A spin glass with unequal bonds on the square lattice, repeating every 25 sites

The infinite square lattice consists of the integer points (x, y), with metric R² = x² + y². Spins σ = ±1 have H = −Σ J σσ′, with bonds on the pairs at R² = 1. The couplings have periods (5,0) and (0,5). Counting x from 0 along each row, the rows y = 0 to 4 of a cell are abcde, fghij, klmno, pqrst, uvwxy. Two letters name a bond, which may cross into the next cell. Unless listed, J = 1.

Sample 1: J = −1 on cw, dx, gh, gl; J = −2 on ey; J = 2 on af, bc, bv, jo, kp, mn, mr, ns, sx, ty, vw; J = −3 on ot; J = 3 on bg, cd, fj, hi, ko, lm, pq, pu, rw, wx.
Sample 2: J = −1 on bc, ch, cw, ko, ot, pu, qv, rs, wx; J = −2 on gl, in, vw; J = 2 on dx, ey, ij, mr; J = −3 on kp, lm, pt, st; J = 3 on ae, af, fg, gh, rw, sx, uy.
Sample 3: J = −1 on ab, jo, st; J = −2 on ch; J = 2 on au, dx, hi, ij, mn, qv; J = −3 on ey; J = 3 on bv, di, fj, in, lq, ot.
Sample 4: J = −1 on af, cw, de, fk, gh, jo, kp; J = −2 on di, fg; J = 2 on ae, bv, ij, ns, pt, pu, sx, uv; J = −3 on ab; J = 3 on bc, in, ko, lq, mr, ot, pq, qr, rs, rw.

Bound each sample's ground-state energy per cell, E₀, over all configurations of the infinite lattice.

Per cell, E = −S + 2W, where S is the sum of the strengths |J|, and W is that sum over the broken (positive) terms. A loop with a negative product of J is frustrated: it must break a bond. If such loops are weighted so that those through each term add to at most its strength, their total weight is at most W. Those tried here repeat no letter, and loops must close in the infinite lattice.

Sample 1 has S = 84. Its shortest candidates have 4 terms (aeyu, bchg, bcwv, fglk, kotp, nots), and the best weights give W ≥ 6. Breaking ae, ch, cw, fg, no, pt in every cell would pay for these, but gives afjeyu no break. Allowing up to 6, 8 terms (26, 110 candidates) gives 22/3, 8.
The certificate puts weight 1 on aeyu, bcwv, kotp, bcdxwv, ijotsn, notyxs, abglkojf, fghmlqpk. So E₀ ≥ −84 + 2·8 = −68.
Setting σ = +1 only on t, y breaks cw, dx, gh, gl, pt, st, uy, xy, so W = 8 and E₀ = −68. The shortest loops proved 75% of W. A ground state can break terms with spare strength only at zero density, and here these are af, bg, cd, ch, de, di, ej, ey, fj, hi, ko, lm, mn, mr, pq, pu, qr, qv, rs, rw, sx, ty, uv, wx.

Sample 2 has S = 79. Its shortest candidates have 4 terms (bcwv, cdih, fglk, fjok, hinm, ijon, klqp, lmrq, mnsr, styx), and the best weights give W ≥ 7. Breaking bc, cd, fk, jo, lq, mn, ty in every cell would pay for these, but gives bghcwv no break. Allowing up to 6, 8 terms (34, 126 candidates) gives 8, 9.
The certificate puts weight 1/2 on bcwv, cdih, fglk, hinm, ijon, lmrq, mnsr, styx, bghcwv, ijotsn, lmrwvq, abcdxwvu, aedxstpu, dijeytsx, deyuptsx, fglkonij, fghmrqpk, pqvuyxst. So E₀ ≥ −79 + 2·9 = −61.
Setting σ = −1 only on c, d, l, n, o, p, q, s, x breaks de, di, jo, kl, mn, qr, vw, xy, so W = 9 and E₀ = −61. The shortest loops proved 78% of W. Strength is spare on ab, ae, af, bg, ej, ey, fg, fj, gh, gl, ko, kp, lm, ot, pt, rs, rw, sx, uy, wx.

Sample 3 has S = 71. Its shortest candidates have 4 terms (abgf, abvu, aeyu, bchg, cdih, deyx, fjok, ijon, nots, styx), and the best weights give W ≥ 7. Breaking ab, ae, bg, cd, de, jo, st in every cell would pay for these, but gives afjeyu no break. Allowing up to 6, 8 terms (32, 102 candidates) gives 15/2, 8.
The certificate puts weight 1 on cdih, deyx, fjok, nots, chidxw; 1/2 on abgf, abvu, aeyu, aeytpu, afjeytpu, bgfjeyuv. So E₀ ≥ −71 + 2·8 = −55.
Setting σ = +1 on the whole cell breaks ab, ch, ey, jo, st, so W = 8 and E₀ = −55. The shortest loops proved 88% of W. Strength is spare on bc, bv, di, fj, gh, gl, hm, ij, in, kl, kp, lm, lq, mn, mr, ot, pq, qr, qv, rs, rw, sx, vw.

Sample 4 has S = 82. Its shortest candidates have 4 terms (abgf, abvu, aejf, bchg, bcwv, cdih, cdxw, deyx, ghml, ijon, klqp, kotp), and the best weights give W ≥ 8. Breaking af, au, dx, gh, hi, jo, kp, vw in every cell would pay for these, but gives abvuye no break. Allowing up to 6 terms (38 candidates) gives 9.
The certificate puts weight 1 on abgf, abvu, bcwv, cdih, deyx, ghml, klqp, fjinok, ijotsn. So E₀ ≥ −82 + 2·9 = −64.
Setting σ = −1 only on b, c, d, g breaks af, bv, ch, dx, fk, gl, jo, kp, so W = 9 and E₀ = −64. The shortest loops proved 89% of W.

All this took 2 s.